Classical Heisenberg spins on the body-centred tetragonal lattice, with J₁, J₂ and J₅

The infinite body-centred tetragonal lattice consists of the integer points (x, y, z) with all three coordinates even or all odd, with metric R² = x² + y² + 3z². Each site has a classical unit vector S in three dimensions, and H = Σ J Sᵢ·Sⱼ, counting each pair once, with couplings labelled by symmetry class.

class | R² | example | pairs per site
1 | 4 | (0,0,0) to (2,0,0) | 2
2 | 5 | (0,0,0) to (1,1,1) | 4
5 | 13 | (0,0,0) to (3,1,1) | 8

Bound the ground-state energy per site, E₀, for (J₁, J₂, J₅) = (6, 2, 1), (4, −4, 1), (3, 3, −1) and (10, −1, −2).

Decimal bounds are rounded outwards (lower ones down, upper ones up). Gaps come from the printed bounds.

The Luttinger–Tisza method relaxes |S| = 1 on every site to ⟨|S|²⟩ = 1 on average. The energy is then a quadratic form in Fourier modes, so E₀ ≥ min λ(k), where λ is Λ = ½ Σ J e^(ik·r), summed over the separations r. Here k·r = ux + vy + wz.
Λ = J₁(cos 2u + cos 2v) + 4J₂ cos u cos v cos w + 4J₅(cos 3u cos v cos w + cos u cos 3v cos w)

Symmetric points of the zone give:
k₁ = (0°, 0°, 0°): 2J₁ + 4J₂ + 8J₅
k₂ = (90°, 90°, 0°): −2J₁
k₃ = (90°, 0°, 90°): 0
k₄ = (0°, 0°, 180°): 2J₁ − 4J₂ − 8J₅
k₅ = (90°, 90°, 90°): −2J₁

For (6, 2, 1), in terms of each class's mean C = ⟨Sᵢ·Sⱼ⟩, the energy per site is E = 12C₁ + 8C₂ + 8C₅ ≥ −28. A squared sum of the spins a, b, c, … of a cluster is never negative, and averaging it over the cluster's symmetry images constrains these means. Brackets give the classes of its pairs. Elaborate squares can do better than simple ones, but are listed only where they match the best bound from λ.
On the tetrahedron a (0,0,0), b (0,2,0), c (1,1,1), d (3,1,1) [ab, cd in class 1; ac, bc in 2; ad, bd in 5], ⟨|a + b + c + d|²⟩ = 4 + 4C₁ + 4C₂ + 4C₅, so L₁ = 1 + C₁ + C₂ + C₅ ≥ 0. So E + 12 = 8L₁ + 4(1 + C₁) ≥ 0.
In floating point, λ = 28, −12, 0, −4, −12 at the symmetric points. The least found is −12, at k₂ and k₅.
Collinear spins at azimuth k·r on the site at r, with k = (90°, 90°, 0°), all at polar angle 90° (as whenever none is given), have C = (−1, 0, 0) and E = −12. So E₀ = −12. Relative to the size of the upper bound, the gaps were 133% (bonds) and 0 (squares). The lower bound used only ⟨|S|²⟩ = 1, so it holds for every mode. The uniform mode has eigenvalue 28, so at magnetization M, E ≥ −12 + 40M², and a field h ≥ 80, which adds −hM, saturates the spins.

For (4, −4, 1), E = 8C₁ − 16C₂ + 8C₅ ≥ −32.
On the tetrahedron a (0,0,0), b (2,0,0), c (1,−1,1), d (1,1,1) [ab, cd in 1; ac, ad, bc, bd in 2], ⟨|a + b − c − d|²⟩ = 4 + 4C₁ − 8C₂, so L₂ = 1 + C₁ − 2C₂ ≥ 0.
On the sites of L₁, L₃ = ⟨|2a + 2b − c + 2d|²⟩ = 13 + 4C₁ − 8C₂ + 16C₅ ≥ 0. So E + 25/2 = 6L₂ + (1/2)L₃ ≥ 0.
Here λ = 0, −8, 0, 16, −8 at the symmetric points. A numerical search suggests the line k = (q, q, 0). Along it, with t = cos 2q, λ = 8t² + 4t − 12, which is least at t = −1/4, where it is −25/2. The least found is −25/2, at k = (52.2°, 52.2°, 0°).
Coplanar spins with k = (52.2°, 52.2°, 0°) have C = (−0.248690, 0.375655, −0.562498) and E ≤ −12.4999. So −25/2 ≤ E₀ ≤ −12.4999. The gaps were 156% (bonds) and 0.00080% (squares, at the level of rounding).

For (3, 3, −1), E = 6C₁ + 12C₂ − 8C₅ ≥ −26.
On the sites of L₂, ⟨|a + b + c + d|²⟩ = 4 + 4C₁ + 8C₂, so L₄ = 1 + C₁ + 2C₂ ≥ 0.
On the sites of L₁, L₅ = ⟨|2a + 2b + c − 2d|²⟩ = 13 + 4C₁ + 8C₂ − 16C₅ ≥ 0. So E + 21/2 = 4L₄ + (1/2)L₅ ≥ 0.
Here λ = 10, −6, 0, 2, −6 at the symmetric points. A numerical search suggests the line k = (q, q, 180°). Along it, with t = cos 2q, λ = 8t² + 4t − 10, which is least at t = −1/4, where it is −21/2. The least found is −21/2, at k = (52.2°, 52.2°, 180°).
Coplanar spins with k = (52.2°, 52.2°, 180°) have C = (−0.248690, −0.375655, 0.562498) and E ≤ −10.4999. So −21/2 ≤ E₀ ≤ −10.4999. The gaps were 148% (bonds) and 0.00095% (squares, at the level of rounding).

For (10, −1, −2), E = 20C₁ − 4C₂ − 16C₅ ≥ −40.
On the sites of L₁, ⟨|a + b − c − d|²⟩ = 4 + 4C₁ − 4C₂ − 4C₅, so L₆ = 1 + C₁ − C₂ − C₅ ≥ 0.
On (0,0,0), (0,2,0), (3,1,1) [ab in 1; ac, bc in 5], L₇ = ⟨|a + b − c|²⟩ = 3 + 2C₁ − 4C₅ ≥ 0. So E + 41/2 = 5L₄ + 14L₆ + (1/2)L₇ ≥ 0.
Here λ = 0, −20, 0, 40, −20 at the symmetric points. A numerical search suggests the line k = (q, 180° − q, 0). Along it, with t = cos 2q, λ = 16t² + 30t − 6, which is least at t = −15/16, where it is −321/16. The least found is −20.0625, at k = (100.2°, 79.8°, 0°). A grid of N steps along each reciprocal period misses at most B(2π/N)²/8, where B sums bounds on Λ's second derivatives in those phases. With B = 92, the grids N = 8, 64, 8192 (refined only where needed, in interval arithmetic) have the least λ = −20, −20.0595, −20.0625, and so prove E₀ ≥ −27.1, −20.18, −20.0626, in 0.2 s.
Coplanar spins with k = (100.2°, 79.8°, 0°) have C = (−0.93728, −0.03136, 0.09014) and E ≤ −20.0624. So −20.0626 ≤ E₀ ≤ −20.0624. The gaps were 99% (bonds), 2.2% (squares) and 0.0010% (Luttinger–Tisza, all from the grid and rounding).